Raising a lower bound a few operators at a time: two N–H σ bonds of aniline with its N–H8 and N–H9 bonds stretched to 2.15 Å

Aniline (C₆H₇N, SMILES Nc1ccccc1, with its heavy atoms numbered from the left), with its N–H8 and N–H9 bonds stretched from 1.01 to 2.15 Å. We keep 4 electrons in 4 localized RHF/6-31G orbitals, and freeze the other 46. Filled in the mean field: 1 = σ(N–H8), 2 = σ(N–H9). Empty: 3 = σ*(N–H8), 4 = σ*(N–H9).

Let a_p and b_p remove an up and a down electron from orbital p, and E_pq = a_p†a_q + b_p†b_q. Then H = Σ h_pq E_pq + ½ Σ (pq|rs) (E_pq E_rs − δ_qr E_ps) is defined by these rounded integrals, with h_pq = h_qp and (pq|rs) = (qp|rs) = (rs|pq). Any others are set to zero. That can drop small repulsion integrals, apart from their mean field, which we add to h. With that and the rounding, this H is only a model of the active space. Energies are in millihartree.
h11 = −1360, h22 = −1360, h33 = −1243, h44 = −1243, h12 = −13, h13 = −211, h14 = 9, h23 = 9, h24 = −211, h34 = 29
(11|11) = 425, (11|22) = 287, (11|33) = 444, (11|44) = 305, (22|22) = 425, (22|33) = 305, (22|44) = 444, (33|33) = 486, (33|44) = 331, (44|44) = 486
(12|12) = 10, (13|13) = 180, (14|14) = 10, (23|23) = 10, (24|24) = 180, (34|34) = 14
(11|12) = 3, (11|13) = 14, (11|14) = −9, (11|23) = 7, (11|24) = 102, (11|34) = −12, (22|12) = 3, (22|13) = 102, (22|14) = 7, (22|23) = −9, (22|24) = 14, (22|34) = −12, (33|12) = 3, (33|13) = 24, (33|14) = −10, (33|23) = 5, (33|24) = 120, (33|34) = −16, (44|12) = 3, (44|13) = 120, (44|14) = 5, (44|23) = −10, (44|24) = 24, (44|34) = −16
(12|13) = 14, (12|14) = 8, (12|23) = 8, (12|24) = 14, (12|34) = 8, (13|23) = −8, (13|24) = 66, (13|34) = −13, (14|23) = 8, (14|24) = −8, (14|34) = 10, (23|34) = 10, (24|34) = −13

E₀ is the lowest energy of this finite-basis H for 4 electrons with total spin 0. ⟨H⟩ is linear in the moments γ_pq = ⟨E_pq⟩ and Γ(pq|rs) = ⟨E_pq E_rs⟩ − δ_qr γ_ps, the spin-free one- and two-electron reduced density matrices (RDMs). As H is real, we can take the state to be real, with γ_pq = γ_qp and Γ(pq|rs) = Γ(rs|pq) = Γ(qp|sr). Minimizing ⟨H⟩ over all values of the moments that meet a chosen set of necessary conditions is a semidefinite program, and gives a lower bound (the variational 2-RDM method, or bootstrap).

Our operators are the excitations E_pq, the triplet excitations M_pq = √6 b_p†a_q, the singlet pairs S_pq = b_q a_p + b_p a_q, the triplet pairs T_pq = √6 a_q a_p, the hole pairs S† and T†, and c_p = √2 a_p and c†. The square roots only clear fractions. Averaging a state over all directions of its spin leaves γ and Γ unchanged, so we always do so, for trial states too. Then γ and Γ determine the averages of our operators' products. Normal ordering gives
⟨E_pq†E_rs⟩ = δ_pr γ_qs + Γ(qp|rs)
⟨M_pq†M_rs⟩ = 3δ_pr γ_qs − Γ(qp|rs) − 2Γ(qs|rp)
⟨S_pq†S_rs⟩ = Γ(pr|qs) + Γ(ps|qr)

The N-representability conditions that we impose are:
- Sum rules, two for the number of electrons and one for the total spin: Σ γ_pp = 4, Σ_r Γ(pq|rr) = 3γ_pq and Σ_r Γ(pr|rq) = 0.
- Box bounds: 0 ≤ γ_pp ≤ 2, 0 ≤ Γ(pp|qq) ≤ 4, and any other γ is within ±1 and Γ within ±2.
- ⟨A†A⟩ ≥ 0 for each single operator A above.
- The square O†O has ⟨O†O⟩ ≥ 0 for every real combination O of the operators in a chosen basis, so that their moment matrix ⟨A†B⟩ is positive semidefinite. It has a block for each type of operator, and the constant 1 counts as type E. Complete blocks give the P (S, T), Q (S†, T†) and G (E, M) conditions.

This H is small enough to diagonalize, so we do that first. To make a trial state, we take the main kets of the exact lowest state, and optimize and round their amplitudes. This trial state, which we don't normalize, gives an upper bound. In its kets, pq creates the singlet pair a_p†b_q† + a_q†b_p†, and pp creates a_p†b_p†.
ψ = 50|11 22⟩ − 20|11 44⟩ − 20|22 33⟩ + 8|33 44⟩ + 5|12 34⟩ − 2|11 23⟩ − 2|14 22⟩ + |13 24⟩ + |14 33⟩ + |23 44⟩
Its energy is U ≈ −3615.629, and its correlation energy, counted from its first ket, is 154. The orbitals hold 1.70, 1.70, 0.30 and 0.30 electrons. By the gap we mean U minus the lower bound, and by a gain or loss a rise or fall of the lower bound. We also solve with complete blocks beforehand, and use that bound and E₀ to judge our progress and decide when to stop.

We start with these operators in the basis:
Complete blocks: S†, T†
The bound is then −3862.6.

At each step we look for single operators or small groups that would rule out the current minimizer, and shortlist them, mainly by cheap estimates that use ψ. We try each candidate by solving again, and keep the one that raises the bound most per operator. Those that we show or work through are picked afterwards: the winner, and a sample that favours large gains and violations. Choices are made before rounding, and ties or very near ties are broken arbitrarily. Gains, losses and computed bounds follow from the rounded gaps, so a very small gain or loss shows as zero. Moments, matrix entries, weights and other diagnostics are each rounded from unrounded values, so they can disagree in the last digits, or show as zero when small. Numbers are computed in floating point unless they are called proved. Proved bounds are rounded outwards, and the windows between them come from the printed numbers, as do percentages. By the minimizer we mean the optimal moments, taken near their analytic centre if they aren't unique.

In tables, O combines the new operators, and perhaps some already in the basis, so that its square has a negative average at the minimizer.

Steps 1 to 5, showing only what we keep:
step | gap | add | O | ⟨O†O⟩ | in ψ | gain
1 | 247.0 | E13, E24, E31, E42 | E13 + E24 + 0.8 E31 + 0.8 E42 | −4.3 | 0.47 | 61.3
2 | 185.7 | E33, E44 | E13 − E33 + E44 + 0.7 E31 | −3.7 | 1.1 | 108.6
3 | 77.1 | E34 | E13 + 0.8 E24 − 0.8 E34 + 0.6 E31 + 0.5 E42 | −0.79 | 0.23 | 7.5
4 | 69.6 | E11 | E13 + 0.9 E44 − 0.7 E33 + 0.5 E31 − 0.4 E11 | −0.41 | 0.84 | 8.2
5 | 61.4 | 1 | E33 + 0.7 E11 − 0.5 E44 − 1.1 | −0.28 | 0.22 | 31.4

The dual solution is a certificate: it writes ⟨H⟩ as the bound plus nonnegative terms, such as weighted squares. A term's slack is its value in ψ, so the slacks add up to the gap and show where the bound, or ψ, falls short. In a tight certificate, an operator's square can therefore have a large weight only if the operator nearly annihilates ψ. A certificate's split into squares isn't unique, so squares that we quote in different places can come from different splits. If a square averages to −v at the minimizer, forcing it up to zero should raise the bound by about kv²/2, where k is its stiffness. A new operator often gains more than that, since it allows other squares too. One extra solve gives the stiffness of every square: 1/k = gᵀ(∇²Φ)⁻¹g, where g is the gradient of that average with respect to the independent moments, and Φ = −μ Σ log det is the interior-point solver's barrier, summed over the blocks and scalar inequalities, at the central path's point with μ = gap/200.

Step 6. The gap is 30.0. We try 22 candidates, and show 9.
Terms with most slack, taking at most one from each block: the square of S13† + 0.97 S24† − 0.91 S12† + 0.79 S33† + … with weight 5.3 has 14; the square of E33 + 0.99 E24 + 0.84 E11 − 1.66 + … with weight 85 has 3.0.
(a) The minimizer has Γ(34|34) = −1.61 (0.00 in ψ; coefficient 14 in ⟨H⟩, counting every term with this moment), γ33 = 0.28, γ44 = 0.30, Γ(33|44) = 0.21 and Γ(34|43) = 0.04. For O = M34 − M43,
⟨O†O⟩ = [3γ44 − 2Γ(33|44) − Γ(34|43)] + [3γ33 − 2Γ(33|44) − Γ(34|43)] + 6Γ(34|34) = 0.44 + 0.38 − 9.66 = −8.84, against 1.4 in ψ.
Adding M34 and M43 would give the enlarged matrix the lowest eigenvalue −4.4, whose eigenvector's square has stiffness 2.1, which suggests a gain of 20. They gain 6.2.
(b) The minimizer has Γ(33|33) = 0.23 and Γ(44|44) = 0.27. For O = S33 + S44,
⟨O†O⟩ = 2Γ(33|33) + 2Γ(44|44) + 4Γ(34|34) = 0.46 + 0.54 − 6.44 = −5.44, against 1.1 in ψ.
Adding S33 and S44 would give eigenvalue −2.7 and stiffness 5.3, so we expect 19. They gain 5.5.
(c) For O = E34 + E43,
⟨O†O⟩ = [γ44 + Γ(34|43)] + [γ33 + Γ(34|43)] + 2Γ(34|34) = 0.34 + 0.32 − 3.22 = −2.56, against 0.56 in ψ.
Adding E43 would give eigenvalue −1.3 and stiffness 17, so we expect 14. It gains 8.4.
Gains from other candidates: E23 → 1.5; M11 and M22 → 1.1; M23, M32 and M41 → 0.7; M23, M32 and M44 → 1.6; M33 and M34 → 0.4; M33 and M44 → 1.1.
We keep E43, which moves an electron from σ*(N–H8) to σ*(N–H9). The new certificate has E43 in the square of E13 − 0.54 E33 − 0.27 E43 − 0.19 E34 + 0.94 + …, with weight 46, and its cross terms with E43 supply 4.7 of the coefficient 14 of Γ(34|34) in ⟨H⟩.

Step 7. The gap is 21.55. We try 22 candidates, and show 12.
Slack in each block or other part of the certificate, leaving out any that rounds to zero: single operators 1.8, E 5.9, S† 11.4, T† 2.5.
Terms with most slack: the square of S12† − 0.91 S13† − 0.91 S24† + 0.57 S34† + … with weight 10 has 7; the square of E33 + 0.86 E11 − 0.68 E13 − 1.72 + … with weight 94 has 3.1; the square of T13† + T24† + 0.4 T14† + 0.4 T23† with weight 6.6 has 1.5.
(a) The minimizer has Γ(34|34) = −0.40 (0.00 in ψ; coefficient 14 in ⟨H⟩), Γ(22|22) = 1.70, Γ(23|23) = 0.09, Γ(24|24) = −0.69, Γ(33|33) = 0.20 and Γ(44|44) = 0.20. For O = S44 + 0.7 S33 + 0.3 S22,
⟨O†O⟩ = 2Γ(44|44) + 0.98Γ(33|33) + 0.18Γ(22|22) + 2.8Γ(34|34) + 1.2Γ(24|24) + 0.84Γ(23|23) = 0.40 + 0.20 + 0.31 − 1.12 − 0.83 + 0.08 = −0.96, against 0.30 in ψ.
Adding S22, S33 and S44 would give eigenvalue −0.60 and stiffness 19, so we expect 3.4. They gain 2.93.
(b) The minimizer has Γ(14|23) = −0.36 (−0.21 in ψ; coefficient 16 in ⟨H⟩), Γ(14|34) = −0.14 (0.00 in ψ; coefficient 20 in ⟨H⟩), Γ(14|41) = −0.30 (−0.23 in ψ; coefficient 10 in ⟨H⟩), γ22 = 1.70, γ33 = 0.30, γ44 = 0.30, Γ(23|32) = −0.30, Γ(23|43) = −0.14 and Γ(34|43) = 0.10. For O = E14 + 0.3 E32 + 0.3 E43,
⟨O†O⟩ = [γ44 + Γ(14|41)] + 0.09[γ22 + Γ(23|32)] + 0.09[γ33 + Γ(34|43)] + 0.6Γ(14|23) + 0.6Γ(14|34) + 0.18Γ(23|43) = 0.000 + 0.126 + 0.036 − 0.216 − 0.084 − 0.025 = −0.163, against 0.10 in ψ.
Adding E14 and E32 would give eigenvalue −0.24 and stiffness 89, so we expect 2.6. They gain 6.75, and separately they gain 2.90 and 2.43.
Gains from other candidates: E12 → 0.69; E14 → 2.90; E32 → 2.43; E41 → 2.43; M11 and M44 → 1.14; M13, M31 and M42 → 1.48; M33 and M44 → 2.81; M34 and M43 → 1.65; S22 and S44 → 0.89; S33 and S44 → 0.82.
We keep E14 and E32.

Step 8. The gap is 14.80. We try 22 candidates, and show 7.
Terms with most slack: the square of E13 + 0.44 E31 + 0.38 E24 + 0.58 + … with weight 144 has 2.8; the square of S23† + 0.71 S14† + 0.47 S12† − 0.25 S13† + … with weight 12 has 2.2; the square of T13† + 0.17 T23† + 0.11 T14† + 0.08 T34† + … with weight 21 has 1.6.
The minimizer has Γ(24|24) = −0.698 (−0.669 in ψ; coefficient 180 in ⟨H⟩), Γ(22|22) = 1.69 and Γ(44|44) = 0.264. For O = S44 + 0.4 S22,
⟨O†O⟩ = 2Γ(44|44) + 0.32Γ(22|22) + 1.6Γ(24|24) = 0.528 + 0.541 − 1.117 = −0.048, against 0.0038 in ψ.
Adding S22 and S44 would give eigenvalue −0.040 and stiffness 160, so we expect 0.13. They gain 0.25.
Other candidates:
add | lowest eigenvector of the enlarged matrix | eigenvalue −v | eigenvector's square in ψ | k | kv²/2 | gain
E12 | 0.7 E34 + 0.5 E12 + 0.4 E43 + 0.1 E13 + … | −0.16 | 0.12 | 120 | 1.5 | 2.26
E21 | 0.7 E43 + 0.6 E21 + 0.4 E34 + 0.2 E24 + … | −0.17 | 0.12 | 130 | 1.9 | 2.47
M14, M22 | M22 − 0.2 M14 | −0.012 | 0.075 | 690 | 0.05 | 0.12
M33, M44 | 0.8 M33 + 0.6 M44 | −0.072 | 0.014 | 140 | 0.36 | 0.23
S22, S33, S44 | 0.8 S44 + 0.5 S33 + 0.3 S22 | −0.34 | 0.14 | 16 | 0.92 | 1.20
S24, S33 | 0.9 S24 + 0.3 S33 | −0.053 | 0.070 | 96 | 0.13 | 0.18
We keep E21, which moves an electron from σ(N–H8) to σ(N–H9).

Step 9. The gap is 12.33. We try 22 candidates, and show 8.
(a) The minimizer has Γ(23|43) = −0.12 (0.00 in ψ; coefficient 20 in ⟨H⟩), Γ(11|11) = 1.70, Γ(12|14) = 0.05, Γ(13|13) = −0.69, Γ(22|44) = 0.03, Γ(24|42) = 0.00 and Γ(33|33) = 0.26. For O = S33 + 0.9 S24 + 0.4 S11,
⟨O†O⟩ = 2Γ(33|33) + 0.81[Γ(22|44) + Γ(24|42)] + 0.32Γ(11|11) + 3.6Γ(23|43) + 1.6Γ(13|13) + 1.44Γ(12|14) = 0.52 + 0.02 + 0.54 − 0.43 − 1.10 + 0.07 = −0.38, against 0.010 in ψ.
Adding S11, S24 and S33 would give eigenvalue −0.21 and stiffness 67, so we expect 1.5. They gain 1.10.
(b) The minimizer has Γ(23|43) = −0.12 (0.00 in ψ; coefficient 20 in ⟨H⟩). For A = E23, B = E34, C = E12 and D = E41,
⟨A†A⟩ = γ33 + Γ(23|32) = 0.082
⟨A†B⟩ = Γ(23|43) = −0.123, ⟨B†B⟩ = γ44 + Γ(34|43) = 0.25
⟨A†C⟩ = Γ(12|32) = 0.019, ⟨B†C⟩ = Γ(12|43) = −0.20, ⟨C†C⟩ = γ22 + Γ(12|21) = 0.21
⟨A†D⟩ = Γ(14|23) = −0.28, ⟨B†D⟩ = Γ(14|34) = −0.04, ⟨C†D⟩ = Γ(12|14) = 0.05, ⟨D†D⟩ = γ11 + Γ(14|41) = 1.50
So O = A + 0.7B + 0.4C + 0.2D has ⟨O†O⟩ = −0.086, against 0.11 in ψ.
Adding E12, E23 and E41 would give eigenvalue −0.090 and stiffness 230, so we expect 0.93. They gain 3.57, and separately they gain 0.20, 0.75 and 1.08.
Gains from other candidates: E23 → 0.75; M11 and M22 → 0.75; M22 and M44 → 0.12; M24 and M42 → 0.12; S22 and S44 → 0.39; S24 and S33 → 0.28.
We keep E12, E23 and E41.

Step 10. The gap is 8.76. We try 22 candidates, and show 8.
Slack by part: single operators 1.2, E 5.5, S† 0.6, T† 1.5.
Terms with most slack: the square of E14 + E23 − 0.83 E13 − 0.83 E24 + … with weight 11 has 2.6; the square of T13† + T24† + 0.06 T14† + 0.06 T23† with weight 10 has 0.8.
(a) The minimizer has Γ(13|13) = −0.701 (−0.669 in ψ; coefficient 180 in ⟨H⟩), Γ(11|11) = 1.71 and Γ(33|33) = 0.271. For O = S33 + 0.4 S11,
⟨O†O⟩ = 2Γ(33|33) + 0.32Γ(11|11) + 1.6Γ(13|13) = 0.542 + 0.547 − 1.122 = −0.033, against 0.0038 in ψ.
Adding S11 and S33 would give eigenvalue −0.028 and stiffness 230, so we expect 0.09. They gain 0.14.
(b) The minimizer has Γ(14|23) = −0.37 (−0.21 in ψ; coefficient 16 in ⟨H⟩) and Γ(13|13) = −0.701 (−0.669 in ψ; coefficient 180 in ⟨H⟩). For A = M13, B = M31 and C = M42,
⟨A†A⟩ = 3γ33 − 2Γ(11|33) − Γ(13|31) = 0.84
⟨A†B⟩ = −3Γ(13|13) = 2.10, ⟨B†B⟩ = 3γ11 − 2Γ(11|33) − Γ(13|31) = 5.08
⟨A†C⟩ = −Γ(13|24) − 2Γ(14|23) = 0.91, ⟨B†C⟩ = −2Γ(12|43) − Γ(13|42) = 0.18, ⟨C†C⟩ = 3γ22 − 2Γ(22|44) − Γ(24|42) = 5.08
So O = A − 0.4B − 0.2C has ⟨O†O⟩ = −0.16, against 0.11 in ψ.
Adding M13, M31 and M42 would give eigenvalue −0.14 and stiffness 94, so we expect 0.92. They gain 0.82.
(c) The minimizer has Γ(24|24) = −0.701 (−0.669 in ψ; coefficient 180 in ⟨H⟩), Γ(24|42) = 0.006 (−0.022 in ψ; coefficient 180 in ⟨H⟩), γ22 = 1.706, γ44 = 0.294 and Γ(22|44) = 0.016. For O = M24 − 0.4 M42,
⟨O†O⟩ = [3γ44 − 2Γ(22|44) − Γ(24|42)] + 0.16[3γ22 − 2Γ(22|44) − Γ(24|42)] + 2.4Γ(24|24) = 0.844 + 0.813 − 1.682 = −0.025, against 0.056 in ψ.
Adding M24 and M42 would give eigenvalue −0.022 and stiffness 370, so we expect 0.09. They gain 0.10.
Gains from other candidates: M11 and M22 → 0.16; M13 and M31 → 0.10; M24, M31 and M42 → 0.82; M33 and M44 → 0.16; S11, S33 and S44 → 0.23.
We keep M13, M31 and M42. To see why M13 and M31 go together, note that M13|22 33⟩ = −M31|11 22⟩. These kets have amplitudes −20 and 50 in ψ, so they cancel in M13 − 0.4 M31. Its square averages to 0.056 in ψ, against 0.85 for M13 alone. The new certificate has M31 in the square of M13 − 0.41 M31 − 0.08 M42, with weight 14, and its cross terms with M31 supply 33 of the coefficient 180 of Γ(13|13) in ⟨H⟩.

Step 11. The gap is 7.94. We try 16 candidates, and show 6.
add | eigenvector | −v | in ψ | k | kv²/2 | gain
M11 | 0.7 M11 + 0.6 M13 − 0.3 M31 − 0.06 M42 | −0.010 | 0.055 | 500 | 0.03 | 0.05
M22 | 0.7 M22 − 0.7 M13 + 0.3 M31 + 0.05 M42 | −0.025 | 0.054 | 230 | 0.07 | 0.06
M24 | 0.7 M24 + 0.6 M13 − 0.3 M42 − 0.3 M31 | −0.10 | 0.024 | 25 | 0.13 | 0.21
M33 | 0.8 M13 − 0.5 M33 − 0.3 M31 − 0.07 M42 | −0.0056 | 0.038 | 1100 | 0.02 | 0.04
M44 | 0.9 M13 + 0.4 M44 − 0.3 M31 − 0.07 M42 | −0.010 | 0.033 | 410 | 0.02 | 0.05
S22, S33, S44 | 0.9 S44 + 0.4 S22 + 0.3 S33 | −0.065 | 0.038 | 78 | 0.16 | 0.26
We keep M24, which moves an electron from σ*(N–H9) to σ(N–H9) and flips its spin. Note that M24|11 44⟩ = −M42|11 22⟩. These kets have amplitudes −20 and 50 in ψ, so they cancel in M24 − 0.4 M42. Its square averages to 0.056 in ψ, against 0.85 for M24 alone. The new certificate has M24 in the square of M24 − 0.42 M42 − 0.1 M31 + 0.09 M13, with weight 6.0, and its cross terms with M24 supply 2.4 of the coefficient 16 of Γ(14|23) in ⟨H⟩.

Step 12. The gap is 7.73. We try 16 candidates, and show 5.
add | eigenvector | −v | in ψ | k | kv²/2 | gain
M11 | 0.7 M11 − 0.6 M24 + 0.2 M13 + 0.2 M42 + … | −0.032 | 0.054 | 170 | 0.09 | 0.09
M22 | 0.7 M22 − 0.6 M13 + 0.2 M24 + 0.2 M31 + … | −0.032 | 0.054 | 170 | 0.09 | 0.09
M33 | 0.7 M24 + 0.6 M33 − 0.3 M42 − 0.3 M13 + … | −0.022 | 0.045 | 190 | 0.05 | 0.07
S11, S22, S33, S44 | 0.7 S33 + 0.7 S44 + 0.3 S11 + 0.3 S22 | −0.23 | 0.001 | 30 | 0.79 | 0.74
S22, S33, S44 | 0.9 S44 + 0.4 S22 + 0.3 S33 | −0.068 | 0.059 | 57 | 0.13 | 0.17
We keep S11, S22, S33 and S44. Note that S33|22 33⟩ = S11|11 22⟩. These kets have amplitudes −20 and 50 in ψ, so they cancel in S33 + 0.4 S11. Its square averages to 0.0038 in ψ, against 0.54 for S33 alone. The new certificate has S11 in the square of S33 + S44 + 0.42 S11 + 0.42 S22, with weight 2.6, and its cross terms with S11 supply 4.5 of the coefficient 10 of Γ(14|14) in ⟨H⟩.

Step 13. The gap is 6.99. We try 24 candidates, and show 8.
add | eigenvector | −v | in ψ | k | kv²/2 | gain
M12 | 0.7 M13 − 0.6 M24 − 0.2 M31 + 0.06 M12 + … | −0.0028 | 0.026 | 2800 | 0.01 | 0.03
M22, M33 | 0.7 M33 − 0.6 M22 − 0.2 M24 − 0.2 M13 + … | −0.029 | 0.10 | 96 | 0.04 | 0.12
M33 | 0.7 M33 − 0.5 M24 − 0.4 M13 + 0.2 M42 + … | −0.0064 | 0.053 | 450 | 0.01 | 0.02
M33, M44 | 0.7 M33 + 0.7 M44 − 0.2 M13 − 0.2 M24 + … | −0.029 | 0.013 | 220 | 0.09 | 0.15
M34 | 0.7 M24 − 0.6 M13 − 0.3 M42 − 0.07 M34 + … | −0.0031 | 0.026 | 2300 | 0.01 | 0.03
S13 | 0.7 S13 + 0.6 S44 + 0.2 S22 + 0.2 S33 + … | −0.042 | 0.0050 | 150 | 0.13 | 0.15
S24 | 0.7 S24 + 0.6 S33 + 0.2 S11 + 0.2 S44 + … | −0.042 | 0.0050 | 150 | 0.13 | 0.15
S34 | 0.6 S33 + 0.6 S44 + 0.3 S11 − 0.2 S34 + … | −0.0033 | 0.0054 | 560 | <0.01 | 0.00
We keep S13, which takes a singlet pair from σ(N–H8) and σ*(N–H8). The new certificate has S13 in the square of S44 + 0.96 S13 + 0.94 S33 + 0.42 S22 + …, with weight 2.6, and its cross terms with S13 supply 10 of the coefficient 20 of Γ(14|34) in ⟨H⟩.

Step 14. The gap is 6.84. We try 24 candidates, and show 9.
(a) The minimizer has Γ(11|11) = 1.690 (1.677 in ψ), Γ(22|22) = 1.689 (1.677 in ψ), γ22 = 1.695 (1.704 in ψ), γ11 = 1.695, Γ(11|22) = 2.913 and Γ(12|21) = −1.424. For O = M11 + M22,
⟨O†O⟩ = [3γ11 − 3Γ(11|11)] + [3γ22 − 3Γ(22|22)] − 2[Γ(11|22) + 2Γ(12|21)] = 0.015 + 0.018 − 0.130 = −0.097, against 0.024 in ψ.
Adding M11 and M22 would give eigenvalue −0.051 and stiffness 260, so we expect 0.34. They gain 0.50, and separately they gain 0.02 and 0.03.
(b) The minimizer has Γ(44|44) = 0.305 (0.27 in ψ), Γ(33|33) = 0.305 (0.27 in ψ), Γ(33|44) = 0.128 (0.100 in ψ), γ33 = 0.305, γ44 = 0.305 and Γ(34|43) = −0.040. For O = M33 + M44,
⟨O†O⟩ = [3γ33 − 3Γ(33|33)] + [3γ44 − 3Γ(44|44)] − 2[Γ(33|44) + 2Γ(34|43)] = 0.000 + 0.000 − 0.096 = −0.096, against 0.024 in ψ.
Adding M33 and M44 would give eigenvalue −0.051 and stiffness 260, so we expect 0.34. They gain 0.50, and separately they gain 0.03 and 0.03.
(c) The minimizer has Γ(13|24) = −0.17 (−0.10 in ψ; coefficient 132 in ⟨H⟩) and Γ(34|43) = −0.040 (−0.016 in ψ; coefficient 14 in ⟨H⟩). For A = S34, B = S33, C = S12 and D = S11,
⟨A†A⟩ = Γ(33|44) + Γ(34|43) = 0.088
⟨A†B⟩ = 2Γ(33|34) = 0.012, ⟨B†B⟩ = 2Γ(33|33) = 0.610
⟨A†C⟩ = Γ(13|24) + Γ(14|23) = −0.368, ⟨B†C⟩ = 2Γ(13|23) = −0.006, ⟨C†C⟩ = Γ(11|22) + Γ(12|21) = 1.49
⟨A†D⟩ = 2Γ(13|14) = 0.022, ⟨B†D⟩ = 2Γ(13|13) = −1.402, ⟨C†D⟩ = 2Γ(11|12) = 0.00, ⟨D†D⟩ = 2Γ(11|11) = 3.38
So O = A − 0.5B + 0.24C − 0.2D has ⟨O†O⟩ = −0.015, against 0.026 in ψ.
Adding S12 and S34 would give eigenvalue −0.019 and stiffness 160, so we expect 0.03. They gain 0.04, and separately they gain 0.02 and 0.03.
Gains from other candidates: M12 → 0.03; M21 → 0.04; M33 → 0.03; M34 → 0.04; M43 → 0.05; S34 → 0.03.
We keep M11 and M22. The sum M11 + M22 is √6 times the spin-lowering operator of σ(N–H8) and σ(N–H9) together, whose spins largely cancel: its square averages to 0.024 in ψ, against 0.081 for M11 alone. The new certificate has M11 in the square of M22 + M11 − 0.03 M24 + …, with weight 8.4.

Step 15. The gap is 6.34. We try 22 candidates, and show 7.
(a) The minimizer has γ22 = 1.695 (1.704 in ψ) and γ11 = 1.697 (1.704 in ψ). For A = M11, B = M22, C = M32 and D = M41,
⟨A†A⟩ = 3γ11 − 3Γ(11|11) = 0.044
⟨A†B⟩ = −Γ(11|22) − 2Γ(12|21) = −0.0435, ⟨B†B⟩ = 3γ22 − 3Γ(22|22) = 0.044
⟨A†C⟩ = −Γ(11|23) − 2Γ(12|31) = 0.03, ⟨B†C⟩ = −3Γ(22|23) = 0.19, ⟨C†C⟩ = 3γ22 − 2Γ(22|33) − Γ(23|32) = 4.36
⟨A†D⟩ = −3Γ(11|14) = 0.21, ⟨B†D⟩ = −2Γ(12|24) − Γ(14|22) = 0.03, ⟨C†D⟩ = −2Γ(12|34) − Γ(14|32) = 0.00, ⟨D†D⟩ = 3γ11 − 2Γ(11|44) − Γ(14|41) = 4.36
So O = A + B − 0.05C − 0.05D has ⟨O†O⟩ = −0.023, against 0.011 in ψ.
Adding M32 and M41 would give eigenvalue −0.012 and stiffness 2100, so we expect 0.15. They gain 0.17, and separately they gain 0.08 and 0.09.
(b) The minimizer has Γ(34|43) = −0.05 (−0.02 in ψ; coefficient 14 in ⟨H⟩) and Γ(13|24) = −0.16 (−0.10 in ψ; coefficient 132 in ⟨H⟩). For A = S34, B = S12 and C = S24,
⟨A†A⟩ = Γ(33|44) + Γ(34|43) = 0.055
⟨A†B⟩ = Γ(13|24) + Γ(14|23) = −0.343, ⟨B†B⟩ = Γ(11|22) + Γ(12|21) = 1.48
⟨A†C⟩ = Γ(23|44) + Γ(24|43) = 0.02, ⟨B†C⟩ = Γ(12|24) + Γ(14|22) = −0.09, ⟨C†C⟩ = Γ(22|44) + Γ(24|42) = 0.01
So O = A + 0.2B − 0.1C has ⟨O†O⟩ = −0.023, against 0.023 in ψ.
Adding S12, S24 and S34 would give eigenvalue −0.048 and stiffness 190, so we expect 0.22. They gain 0.62, and separately they gain 0.03, 0.07 and 0.08.
Gains from other candidates: M32 → 0.08; M34 → 0.03; S12 and S34 → 0.38; S24 → 0.07; S34 → 0.08.
We keep S12, S24 and S34. Note that S34|12 34⟩ = −2 S12|11 22⟩ and S34|13 24⟩ = S12|11 22⟩. In ψ, |12 34⟩, |13 24⟩ and |11 22⟩ have amplitudes 5, 1 and 50, so they cancel in S34 + 0.18 S12. Its square averages to 0.024 in ψ, against 0.085 for S34 alone. The new certificate has S12 in the square of S34 + 0.23 S12 + 0.07 S13 + 0.07 S24 + …, with weight 18, and its cross terms with S12 supply 8.4 of the coefficient 16 of Γ(14|23) in ⟨H⟩.

With 30 operators added, the bound is −3621.35 and the gap is 5.72. We stop here, because little is left to gain in this way.

To judge what completing one block would gain, we can add up kv²/2 over the negative eigenvectors that it would have at the last minimizer:
block | lowest eigenvalue | Σ kv²/2 | gain
E | 0 | 0 | 0.00
M | −0.017 | 0.27 | 0.34
S | −0.0025 | 0.01 | 0.04
T | 0 | 0 | 0.00
Completing every block, which gives all of P, Q and G, would leave a gap of 5.34. Adding the T1 and T2 conditions as well, ⟨O†O + OO†⟩ ≥ 0 for every cubic O, would leave 0.932.

To see which of the first 14 choices still matter, we take each out of the final basis in turn:
operators | gain when added | loss if removed now
E13, E24, E31, E42 | 61.3 | 185.6
E33, E44 | 108.6 | 10.18
E34 | 7.5 | 0.96
E11 | 8.2 | 5.74
1 | 31.4 | 5.72
E43 | 8.4 | 0.96
E14, E32 | 6.75 | 1.90
E21 | 2.47 | 0.49
E12, E23, E41 | 3.57 | 2.16
M13, M31, M42 | 0.82 | 1.09
M24 | 0.21 | 0.39
S11, S22, S33, S44 | 0.74 | 1.81
S13 | 0.15 | 0.24
M11, M22 | 0.50 | 1.06

The sum-of-squares certificate for the conditions that we chose, rounded to rational numbers and verified in exact arithmetic, proves E₀ ≥ −3621.35. These are some of its main squares:
weight | operator | slack
161 | E33 + 0.96 E11 + 0.55 E24 − 1.91 + … | 0.7
122 | E13 + 0.73 E24 + 0.45 E31 + 0.36 E42 + … | 1.3
42 | E24 + 0.39 E42 + 0.2 E12 − 0.2 E43 + … | 0.5
16 | M13 − 0.4 M31 + 0.14 M11 − 0.08 M24 + … | 0.5
16 | M24 − 0.41 M42 + 0.14 M22 − 0.07 M31 + … | 0.5
3.9 | S13 + S24 + 0.92 S33 + 0.92 S44 + … | 0.05
The sum E11 + E33 counts the electrons in σ(N–H8) and σ*(N–H8) together, and that number fluctuates much less than its parts: its variance is 0.0058 in ψ, against 0.48 for E33 alone.

With the trial state, we have proved −3621.35 ≤ E₀ ≤ −3615.62, a window of 5.73, or 3.7% of ψ's correlation energy. Our earlier diagonalization gave E₀ ≈ −3615.95, so the lower bound is off by 5.40 and the upper by 0.33.